Cutting a C₂₄H₁₈ hydrocarbon with four hexagons into fragments: lower bounds in the Hubbard model

The molecule is C₂₄H₁₈, with the SMILES C=Cc1ccc2c(ccc3c(C=Cc4ccccc4)cccc32)c1. Its 24 carbons, numbered in that order, have one π orbital each, and the 27 bonds are 1–2–…–19, 20–21–22–23, 3–24, 6–23, 7–24, 10–23, 11–20 and 14–19. The Hamiltonian is H = −t Σ hᵢⱼ + U Σ nᵢ↑nᵢ↓, where hᵢⱼ = Σσ (c†ᵢσ cⱼσ + h.c.) hops along a bond. Here t = 1 and U = 4, so energies are in units of t.

We bound E₀, the lowest energy of this finite lattice model with 24 π electrons, using interacting pieces of at most six atoms.

Bounds are rounded outwards (lower ones down, upper ones up, after a tiny safety margin that can shift even round values), unless marked “about”. Gaps and percentages come from the printed numbers.

From above, the best determinant found, which breaks spin symmetry with |n↑ − n↓| up to 0.87, gives −12.476 and a matrix-product state of bond dimension 300 gives E₀ ≤ −15.344, with a hopping energy of −26.3. For a lower bound, put xᵢ = nᵢ − 1 and qᵢ = xᵢ²/2. Since Σxᵢ = 0, the on-site terms equal 4Σqᵢ. If H is cut into pieces, E₀ is at least the sum of their lowest eigenvalues, each taken over all electron numbers N and spins S (Anderson's bound).

Start with the bonds. Each term is shared equally among those of the 27 pieces that contain it. Like pieces share a row.

piece | how many | N, S | energy ≥
−h₁₂ + 4q₁ + 2q₂ | 1 | 2, 0 | −1.0001
−h₂₃ + 2q₂ + (4/3)q₃ | 13 | 2, 0 | −1.3334
−h₄₅ + 2(q₄ + q₅) | 9 | 2, 0 | −1.2361
−h₆₇ + (4/3)(q₆ + q₇) | 4 | 2, 0 | −1.4416

So E₀ ≥ −1.0001 − 13×1.3334 − 9×1.2361 − 4×1.4416 = −35.2256. The pieces' ground states disagree: ⟨q₂⟩ is 0.100 in {1, 2} but 0.154 in {2, 3} (the symmetry-averaged trial state has 0.097). Moving a little of a term to the piece where it contributes the higher energy raises the sum.

The next table tunes the shares, then adds a free-electron piece that spans the whole graph (its minimum is −Σ|one-electron levels|), and then lets overlapping pieces trade terms Sᵢ·Sⱼ, xᵢxⱼ and longer hops that cancel in the sum. A piece that lies inside a larger one is dropped. A linking piece is a bond that those rings miss, with its neighbours if that makes at most six.

pieces | how many | atoms in each | equal | tuned | free piece | trades | gap/hopping energy | seconds
bonds | 27 | 2 | −35.23 | −35.10 | −26.76 | −26.76 | 43% | 5.4
stars (an atom and its neighbours) | 23 | 3–4 | −21.23 | −18.56 | −18.56 | −18.37 | 12% | 7.6
connected triples | 37 | 3 | −23.29 | −21.03 | −20.65 | −20.62 | 20% | 18
hexagons with linking pieces | 8 | 4–6 | −19.38 | −18.12 | −18.00 | −17.75 | 9.1% | 24
connected sets of four | 58 | 4 | −22.96 | −18.06 | −18.06 | −17.41 | 7.9% | 91
bonds with all their neighbours | 26 | 4–6 | −20.83 | −17.63 | −17.63 | −16.95 | 6.1% | 72

For the bonds with all their neighbours, the three steps remove 58%, 0% and 12% of the equal shares' gap. The connected sets of four end above the hexagons with linking pieces, although the latter have up to six atoms. Without the free piece, the tuned bonds do worse than simply dropping U, which gives about −32.78.

Here is a whole certificate on the hexagons with linking pieces, with the shares from the column “free piece” rounded. One piece is left with no terms. A piece's slack is its mean in the trial state less its bound.

piece | copies | N, S | energy ≥ | slack
−(h₁₂ + h₂₃) − 0.5h₃₄ − 0.4h₃,₂₄ + 4(q₁ + q₂) + 3.2q₃ + 0.5q₄ − 0.1q₂₄ | 1 | 4, 0 or 6, 0 | −1.851 | 0.130
−0.5h₃₄ − 0.6h₃,₂₄ − h₄₅ − 0.8(h₅₆ + h₇,₂₄) − 0.4h₆₇ + 0.8q₃ + 3.5q₄ + 4q₅ + 2.3q₆ + 2.1q₇ + 4.1q₂₄ | 1 | 6, 0 | −2.540 | 0.403
−0.4h₆₇ − 0.6h₆,₂₃ − 0.8h₇₈ − h₈₉ − 0.9h₉,₁₀ − 0.7h₁₀,₂₃ + 1.7q₆ + 1.9q₇ + 4(q₈ + q₉) + 2.6q₁₀ + 2.5q₂₃ | 1 | 6, 0 | −2.818 | 0.741
−0.9h₁₀,₁₁ − h₁₁,₁₂ − 0.6h₁₁,₂₀ − 0.4h₁₂,₁₃ + 1.4q₁₀ + 4.1q₁₁ + 3.4q₁₂ + 0.1(q₁₃ + q₂₀) | 1 | 5, 1/2 | −1.896 | 0.374
−0.1h₁₀,₂₃ − 0.4h₁₁,₂₀ − (h₂₀,₂₁ + h₂₁,₂₂) − 0.7h₂₂,₂₃ − 0.1q₁₁ + 3.9q₂₀ + 4(q₂₁ + q₂₂) + 1.5q₂₃ | 1 | 6, 0 | −1.946 | 0.180
−0.6(h₁₂,₁₃ + h₁₄,₁₅ + h₁₄,₁₉) − h₁₃,₁₄ + 0.6q₁₂ + 3.9q₁₃ + 4.2q₁₄ + 0.4(q₁₅ + q₁₉) | 1 | 5, 1/2 | −1.776 | 0.247
−0.4(h₁₄,₁₅ + h₁₄,₁₉) − (h₁₅,₁₆ + h₁₆,₁₇ + h₁₇,₁₈ + h₁₈,₁₉) − 0.2q₁₄ + 3.6(q₁₅ + q₁₉) + 4(q₁₆ + q₁₇ + q₁₈) | 1 | 6, 0 | −3.004 | 0.087
−0.2(h₅₆ + h₆₇ + h₇₈ + h₇,₂₄ + h₁₀,₂₃) − 0.4h₆,₂₃ − 0.1(h₉,₁₀ + h₁₀,₁₁) − 0.3h₂₂,₂₃ | 1 | free | −2.262 | 0.587

So E₀ ≥ −1.851 − 2.540 − 2.818 − 1.896 − 1.946 − 1.776 − 3.004 − 2.262 = −18.093. The slacks add up to 2.749, which is this certificate's gap, and 27% of that lies in the piece on {6, 7, 8, 9, 10, 23}. The best entry in the table of all the cuts gives −16.95 ≤ E₀ ≤ −15.344.